Levels of a potential that changes its power, bounded by its classical partition function

In the continuum in three dimensions, H = −∇² + V(r) (ħ = 1, mass ½), with V(r) = 0.5r√(1 + r). Bound the lowest level E for ℓ = 0, 1, 2, 6, 7, 8 and 9, from integrals of the Boltzmann factor e^(−tV). Errors, in brackets, are relative to the kinetic energy.

Bounds are rounded outwards (lower ones down, upper ones up). Errors come from the printed numbers, unless stated otherwise.

Dividing out r^ℓ makes each of these levels a ground state in D = 3 + 2ℓ dimensions. There the classical partition function is Z = cJ/t^(D/2), with J = ∫r^(D−1) e^(−tV) dr and c = 2^(1−D)/Γ(D/2). Golden–Thompson gives e^(−tE) ≤ Z for every t (Symanzik's bound). One can instead bound the kinetic energy by the density's entropy (log-Sobolev), and then use Gibbs' variational principle. That raises the bound to E ≥ (D ln(e/2) − ln Z)/t, which is exact for an oscillator. For comparison, Hardy's inequality gives E ≥ min[V + 0.25(D − 2)²/r²]. From above, ψ = e^(−tV/2) has the energy ⟨V⟩ + 0.25t²⟨V′²⟩, where V′ = 0.25(2 + 3r)/√(1 + r). Integrals are enclosed in interval arithmetic, and errors are measured from the middle of a validated node count's interval.

For ℓ = 0, D = 3, c = 1/(2√π) and 2.08531 < E < 2.08532, with a kinetic energy near 0.828.
- Hardy's inequality gives the minimum of V + 0.25/r², at r ≈ 0.84, so E ≥ 0.924 (140%).
- Symanzik, at t = 2.3: J ≈ 0.2920 and ln Z ≈ −3.746, so E ≥ 1.628 (55%).
- Log-Sobolev, at t = 1.8: J ≈ 0.512164, so tE is at least about 0.92056 + 2.81630, and E ≥ 2.0760 (1.1%). Numerically, Gibbs' step causes 79% of the unrounded error.
- The trial state, at t = 1.8: ⟨V⟩ ≈ 1.2635 and ⟨V′²⟩ ≈ 1.06153, so E ≤ 2.124 (4.7%).

The log-Sobolev bound in the other sectors:
ℓ | c | t | J | ln Z | lower
1 | 1/(12√π) | 1.96 | 1.05201 | −4.68893 | 3.1750 (0.69%)
2 | 1/(120√π) | 2.05 | 4.11958 | −6.45654 | 4.1973 (0.48%)
6 | 1/(17297280√π) | 2.3 | 19961.4 | −13.58369 | 7.9071 (0.22%)
7 | 1/(518918400√π) | 2.34 | 280682 | −15.32093 | 8.7766 (0.20%)
8 | 1/(17643225600√π) | 2.4 | 3997860 | −17.28167 | 9.6299 (0.18%)
9 | 1/(670442572800√π) | 2.4 | 8.98080×10⁷ | −18.68281 | 10.4694 (0.16%)

The other two lower bounds, the trial state's upper bound, and the true level with its uncertified kinetic energy:
ℓ | Hardy | Symanzik | trial state | E between | ⟨T⟩
1 | 2.16 (80%) | 2.48 (55%) | 3.217 (2.6%) | 3.18377 and 3.18378 | 1.28
2 | 3.25 (56%) | 3.27 (55%) | 4.236 (1.8%) | 4.20555 and 4.20556 | 1.71
6 | 7.08 (26%) | 6.14 (54%) | 7.939 (0.76%) | 7.91433 and 7.91434 | 3.26
7 | 7.97 (22%) | 6.81 (54%) | 8.807 (0.64%) | 8.78368 and 8.78369 | 3.63
8 | 8.84 (20%) | 7.47 (54%) | 9.661 (0.60%) | 9.63705 and 9.63706 | 3.99
9 | 9.69 (18%) | 8.12 (54%) | 10.499 (0.52%) | 10.47647 and 10.47648 | 4.35

Hardy beats Symanzik for ℓ = 6, 7, 8 and 9, but never beats log-Sobolev here.